The Jordan–Wigner solution of a cluster–Ising model on an open chain of five sites

Each site has a spin ½ with Pauli matrices X, Y, Z, and a string is a product of these. Enclose the lowest eigenvalue E₀ of
  (a) H = −3X₁Z₂X₃ + X₂Z₃X₄ − 3X₃Z₄X₅ − Y₁Y₂ + 2Y₂Y₃ + 2Y₃Y₄ − Y₄Y₅
  (b) H = 2X₁Z₂X₃ + 2X₂Z₃X₄ − X₃Z₄X₅ + Y₁Y₂ − Y₂Y₃ − 2Y₃Y₄ + Y₄Y₅
  (c) H = −X₁Z₂X₃ − X₂Z₃X₄ − X₃Z₄X₅ − Y₁Y₂ + 2Y₂Y₃ + Y₃Y₄ − Y₄Y₅
  (d) H = −X₁Z₂X₃ − X₂Z₃X₄ − X₃Z₄X₅ − Y₁Y₂ + 2Y₂Y₃ + 2Y₃Y₄ − Y₄Y₅

Bounds, including intermediate ones, are rounded outwards (lower ones down, upper ones up). Percentages come from the rounded numbers as printed.

(a) Let aⱼ = Z₁⋯Zⱼ₋₁Xⱼ and bⱼ = Z₁⋯Zⱼ₋₁Yⱼ, which all anticommute and square to 1. Then X₁Z₂X₃ = ia₃b₁, X₂Z₃X₄ = ia₄b₂, X₃Z₄X₅ = ia₅b₃, Y₁Y₂ = ia₁b₂, Y₂Y₃ = ia₂b₃, Y₃Y₄ = ia₃b₄, Y₄Y₅ = ia₄b₅. So H = Σ Mⱼₖ iaⱼbₖ. Rotating the a's and the b's separately makes M diagonal, so the levels are Σ ±ε over its singular values ε.

Here M = [[0, −1, 0, 0, 0], [0, 0, 2, 0, 0], [−3, 0, 0, 2, 0], [0, 1, 0, 0, −1], [0, 0, −3, 0, 0]] and MMᵀ = [[1, 0, 0, −1, 0], [0, 4, 0, 0, −6], [0, 0, 13, 0, 0], [−1, 0, 0, 2, 0], [0, −6, 0, 0, 9]], with characteristic polynomial x⁵ − 29x⁴ + 248x³ − 533x² + 169x = x(x − 13)²(x² − 3x + 1). Its roots x = ε² give
  ε² = 13, so ε = √13, twice
  ε² = 0, so ε = 0
  ε² = 3/2 − √5/2, so 0.618 < ε < 0.619
  ε² = 3/2 + √5/2, so 1.618 < ε < 1.619
The lowest level is at least −0.619 − 1.619 − √13 − √13 = −1119/500 − 2√13 ≥ −9.450 and at most −9.447.

So −9.450 ≤ E₀ ≤ −9.447, and a zero mode makes it degenerate. The term-by-term bound, −13, is 38% deeper than this lower bound.

(b) Here M = [[0, 1, 0, 0, 0], [0, 0, −1, 0, 0], [2, 0, 0, −2, 0], [0, 2, 0, 0, 1], [0, 0, −1, 0, 0]] and MMᵀ = [[1, 0, 0, 2, 0], [0, 1, 0, 0, 1], [0, 0, 8, 0, 0], [2, 0, 0, 5, 0], [0, 1, 0, 0, 1]], with characteristic polynomial x⁵ − 16x⁴ + 77x³ − 106x² + 16x = x(x − 8)(x − 2)(x² − 6x + 1). Its roots x = ε² give
  ε² = 8, so ε = 2√2
  ε² = 2, so ε = √2
  ε² = 0, so ε = 0
  ε² = 3 − 2√2, so 0.414 < ε < 0.415
  ε² = 3 + 2√2, so 2.414 < ε < 2.415
The lowest level is at least −0.415 − √2 − 2.415 − 2√2 = −283/100 − 3√2 ≥ −7.073 and at most −7.070.

So −7.073 ≤ E₀ ≤ −7.070, and a zero mode makes it degenerate. The term-by-term bound, −10, is 41% deeper than this lower bound.

(c) Here M = [[0, −1, 0, 0, 0], [0, 0, 2, 0, 0], [−1, 0, 0, 1, 0], [0, −1, 0, 0, −1], [0, 0, −1, 0, 0]] and MMᵀ = [[1, 0, 0, 1, 0], [0, 4, 0, 0, −2], [0, 0, 2, 0, 0], [1, 0, 0, 2, 0], [0, −2, 0, 0, 1]], with characteristic polynomial x⁵ − 10x⁴ + 32x³ − 37x² + 10x = x(x − 5)(x − 2)(x² − 3x + 1). Its roots x = ε² give
  ε² = 5, so ε = √5
  ε² = 2, so ε = √2
  ε² = 0, so ε = 0
  ε² = 3/2 − √5/2, so 0.618 < ε < 0.619
  ε² = 3/2 + √5/2, so 1.618 < ε < 1.619
The lowest level is at least −0.619 − √2 − 1.619 − √5 = −1119/500 − √2 − √5 ≥ −5.889 and at most −5.886.

So −5.889 ≤ E₀ ≤ −5.886, and a zero mode makes it degenerate. The term-by-term bound, −8, is 36% deeper than this lower bound.

(d) Here M = [[0, −1, 0, 0, 0], [0, 0, 2, 0, 0], [−1, 0, 0, 2, 0], [0, −1, 0, 0, −1], [0, 0, −1, 0, 0]] and MMᵀ = [[1, 0, 0, 1, 0], [0, 4, 0, 0, −2], [0, 0, 5, 0, 0], [1, 0, 0, 2, 0], [0, −2, 0, 0, 1]], with characteristic polynomial x⁵ − 13x⁴ + 56x³ − 85x² + 25x = x(x − 5)²(x² − 3x + 1). Its roots x = ε² give
  ε² = 5, so ε = √5, twice
  ε² = 0, so ε = 0
  ε² = 3/2 − √5/2, so 0.618 < ε < 0.619
  ε² = 3/2 + √5/2, so 1.618 < ε < 1.619
The lowest level is at least −0.619 − 1.619 − √5 − √5 = −1119/500 − 2√5 ≥ −6.711 and at most −6.708.

So −6.711 ≤ E₀ ≤ −6.708, and a zero mode makes it degenerate. The term-by-term bound, −9, is 34% deeper than this lower bound.